Three electrons on a sphere around a monopole

Three electrons move on a continuous sphere of radius R = 2 bohr, pierced evenly by two flux quanta (all Landau levels, no Zeeman term). In units of R and ħ²/mR², and with kinetic momenta π, H = Σ½πᵢ² + ΣV over three pairs, with V = 2/r along the chord r. E is the lowest level with S = 3/2, L = 1.

Bounds are rounded outwards (lower ones down, upper ones up). Gaps come from the printed numbers.

Shells l = 1, 2, 3, 4, … have energies 0.5, 2.5, 5.5, 9.5, … This symmetry first occurs in the configuration (1)²(2), and has 1, 1, 1, 2, 1, 1, 1, … multiplets at kinetic energies 3.5, 5.5, 7.5, 8.5, 10.5, 11.5, 12.5, … So r ≤ 2 gives E ≥ 3.5 + 3 × 1 = 6.5.

In Legendre polynomials 1/r = ΣPₖ and r = 4/3 − (4/5)P₁ − (4/21)P₂ − (4/45)P₃ − … By exchange symmetry and angular momentum J, that state and the first of some other symmetries have these numbers of pairs.
pair | J | ⟨1/r⟩ = ⟨P₀⟩ + ⟨P₁⟩ + … | ⟨r⟩ | S = 3/2, L = 1 | S = 3/2, L = 2 | S = 1/2, L = 0 | S = 3/2, L = 3
(1)², antisymmetric | 1 | 1 − 1/4 − 1/20 = 7/10 | 54/35 | 1 | 1 | 0 | 1
(1)², symmetric | 2 | 1 + 1/4 + 1/100 = 63/50 | 198/175 | 0 | 0 | 1 | 0
(1)(2), antisymmetric | 1 | 1 − 3/10 + 1/10 − 3/35 = 5/7 | 164/105 | 1/2 | 9/10 | 3/2 | 0
(1)(2), antisymmetric | 2 | 1 + 1/15 − 1/5 − 1/35 = 88/105 | 416/315 | 3/2 | 1/6 | 0 | 2/3
(1)(2), antisymmetric | 3 | 1 − 2/15 − 4/35 − 1/245 = 110/147 | 3224/2205 | 0 | 14/15 | 0 | 4/3
(1)(2), symmetric | 1 | 1 − 1/5 − 1/5 + 3/35 = 24/35 | 32/21 | 0 | 0 | 1/2 | 0
For S = 3/2, L = 1, first order is 3.5 + 2 × (0.7000 + 0.3571 + 1.2571), so E ≤ 8.129. Bazley's V ≥ Π(ΠV⁻¹Π)⁻¹Π, with Π projecting on this configuration, puts 1/⟨r⟩ for ⟨1/r⟩, giving 3.5 + 2 × (0.6481 + 0.3201 + 1.1358) ≈ 7.708, but the untouched levels start at 5.5, so only that much is proved.

Projecting V + c on all products under a kinetic cut leaves the others above cut − 3c. For example 1/(V + 13.1) ≈ 0.0670 − 0.00694P₁ − 0.00554P₂ − 0.00458P₃ − … Against Rayleigh–Ritz there, relative to the Coulomb shift 4.51:
cut | multiplets | c | lower | upper | gap | time
8.5 | 3 | 0.1 | 7.851 | 8.089 | 5.3% | 20 ms
12.5 | 7 | 1.4 | 7.974 | 8.027 | 1.2% | 40 ms
19.5 | 16 | 3.8 | 7.997 | 8.011 | 0.31% | 0.10 s
29.5 | 33 | 7.1 | 8.0028 | 8.0081 | 0.12% | 0.27 s
47.5 | 74 | 13.1 | 8.0052 | 8.0071 | 0.042% | 3.5 s
At the last cut c = 0 would give 8.0015. Altogether 8.0052 ≤ E ≤ 8.0071. In the trial state's main configurations, the projected (and trial) state has weight 0.980 (0.980) in (1)²(2), 0.010 (0.010) in (1)(2)(3) and 0.007 (0.007) in (2)³, and its pairs average P₁ ≈ −0.157 (−0.158), P₂ ≈ −0.099 (−0.099) and P₃ ≈ −0.021 (−0.021).

The same method encloses those other symmetries' lowest levels.
symmetry | first in | first order | lowest level | against E
S = 3/2, L = 2 | (1)²(2) | 3.5 + 2 × (0.7000 + 0.6429 + 0.1397 + 0.6984) ≈ 7.862 | [7.7279, 7.7298] | 0.2754 to 0.2792 below
S = 1/2, L = 0 | (1)²(2) | 3.5 + 2 × (1.2600 + 1.0714 + 0.3429) ≈ 8.849 | [8.274, 8.302] | 0.2669 to 0.2968 above
S = 3/2, L = 3 | (1)²(2) | 3.5 + 2 × (0.7000 + 0.5587 + 0.9977) ≈ 8.013 | [7.8315, 7.8333] | 0.1719 to 0.1756 below